Bounds on the magnetization curve of the spin-1 Heisenberg antiferromagnet on a modulated body-centred cubic lattice, J = (1, 1/3, 1/2)

Spins 1 sit on an infinite body-centred cubic lattice with a periodic pattern of couplings. Its 3D cell has four sites (A1 to A4), and A3(−1,−1,0) is A3 shifted by (−1,−1,0) cells. Each cell's 16 bonds form three symmetry classes:
class 1, J₁ = 1: A1–A3, A1–A3(−1,−1,0), A2–A4, A2–A4(−1,1,0) (making chains)
class 2, J₂ = 1/3: A1–A3(−1,0,0), A1–A3(0,−1,0), A2–A4(−1,0,0), A2–A4(0,1,0) (making chains)
class 3, J₃ = 1/2: A1–A2, A1–A2(−1,0,0), A1–A2(0,−1,0), A1–A2(−1,−1,0), A3–A4(0,0,1), A3–A4(−1,0,1), A3–A4(0,1,1), A3–A4(−1,1,1) (making sheets)
H = Σ J Sᵢ·Sⱼ − h Σ Sᶻᵢ counts each bond once, with ħ = 1. Bound the ground-state energy per site e at every h ≥ 0, and the field h* at which all spins become polarized.

Decimal bounds and ranges are rounded outwards (lower ends down, upper ends up). Gaps and the trial energy's size come from the rounded bounds.

Let c₁, c₂, c₃ be the mean of ⟨S·S⟩ over each class, and m that of ⟨Sᶻ⟩. Then e = c₁ + (1/3)c₂ + c₃ − hm. A piece with total spin T has Tᶻ ≤ T, so any rising line under its levels, plotted against T, is an operator inequality in Tᶻ. Averaged over the piece's symmetry copies, it holds for these means in any state. S₁, S₂, … are a piece's spins as listed, and a sum of spins shares its letter with its quantum number.

The bond A1–A3 has levels −2, −1, 1 at T = 0, 1, 2, so c₁ ≥ max[−2, 2m − 2, 4m − 3].
The bond A1–A3(−1,0,0) likewise gives c₂ ≥ max[−2, 2m − 2, 4m − 3].
The bond A1–A2 likewise gives c₃ ≥ max[−2, 2m − 2, 4m − 3].
(a) On the square {A1, A4(−1,0,0), A2(−1,0,0), A2(0,−1,0)} (opposite corners first), K = S₁+S₂, L = S₃+S₄ and T = K+L give K·L = (1/2)T(T+1) − (1/2)L(L+1) − (1/2)K(K+1). Its lowest level for each T is −6, −5, −3, 0, 4 at T = 0, 1, 2, 3, 4, and Tᶻ averages to 4m. So
  2c₁ + 2c₃ ≥ max[−6, 4m − 6, 8m − 7, 12m − 9, 16m − 12].
(b) On the eight-arm star {A1, A2, A3, A2(−1,0,0), A2(0,−1,0), A3(−1,0,0), A3(0,−1,0), A2(−1,−1,0), A3(−1,−1,0)}, K = S₂+…+S₉ and T = S₁+K give S₁·K = (1/2)T(T+1) − (1/2)K(K+1) − 1. Its lowest level for each T is −2, −3, −4, −5, −6, −7, −8, −9, −1, 8 at T = 0, 1, 2, 3, 4, 5, 6, 7, 8, 9, and Tᶻ averages to 9m. So
  2c₁ + 2c₂ + 4c₃ ≥ max[−9, 72m − 65, 81m − 73].

Minimizing e under these, with c₁ ≤ 1, c₂ ≤ 1, c₃ ≤ 1 and |m| ≤ 1, gives a broken line:
h | optimal c₁, c₂, c₃ | optimal m | e ≥
0 to 4/3 | −2, −1/2, −1 | 0 | −19/6
4/3 to 2 | −3/2, −1, −1 | 1/4 | −17/6 − (1/4)h
2 to 14/3 | −11/8, −11/8, −7/8 | 5/16 | −65/24 − (5/16)h
14/3 to 22/3 | −1/2, −1, −1 | 1/2 | −11/6 − (1/2)h
22/3 to 28/3 | 0, 0, 0 | 3/4 | −(3/4)h
above 28/3 | 1, 1, 1 | 1 | 7/3 − h
As e is concave in h, and its slope is at least −1, only the corners need proof, each by a positive combination of the inequalities. For example:
  h = 0: e = (1/3)c₁ + (1/3)(c₁ + c₃) + (1/3)(c₁ + c₂ + 2c₃) ≥ −2/3 − 1 − 3/2 = −19/6
  h = 14/3: e = (1/3)(c₂ − 2m) + (c₁ + c₃ − 4m) ≥ −2/3 − 7/2 = −25/6
  h = 28/3: e = (c₁ − 4m) + (1/3)(c₂ − 4m) + (c₃ − 4m) ≥ −3 − 1 − 3 = −7

Trial states give upper bounds. In the cone state the spins have azimuth 0° at A1, 180° at A2, 180° at A3, 0° at A4 in every cell, and one polar angle θ. So e ≤ −(7/3) sin²θ + (7/3) cos²θ − h cos θ, which is least at cos θ = (3/28)h, up to 1.
State 1 has A1 and A4 down and the rest up: c₁ = −1, c₂ = −1, c₃ = −1 and m = 0, so e ≤ −7/3.
State 2 has all spins up: c₁ = 1, c₂ = 1, c₃ = 1 and m = 1, so e ≤ 7/3 − h.

The pieces are added one at a time below. Gaps are relative to 2.333, the size of the trial energy at h = 0. The last column is what the inequalities allow once e is at most the trial energy, before that is rounded.
h | e ≥ from bonds | with (a) | with (b) | e ≤ | gap | m over its saturated value
0 | −4.667 | −3.667 | −3.167 | −2.333 (state 1) | 36% | ≤ 0.40
2 | −4.667 | −3.667 | −3.334 | −2.547 (cone) | 34% | ≤ 0.56
4 | −4.667 | −4.000 | −3.959 | −3.190 (cone) | 33% | ≤ 0.70
6 | −5.334 | −4.834 | −4.834 | −4.261 (cone) | 25% | 0.23 to 0.83
8 | −6.334 | −6.000 | −6.000 | −5.761 (cone) | 10% | 0.47 to 0.93

Above h = 28/3 the lower bound equals the polarized state's energy, so h* ≤ 28/3 < 9.334. The cone is lower than that state up to h = 28/3. So h* = 28/3 exactly.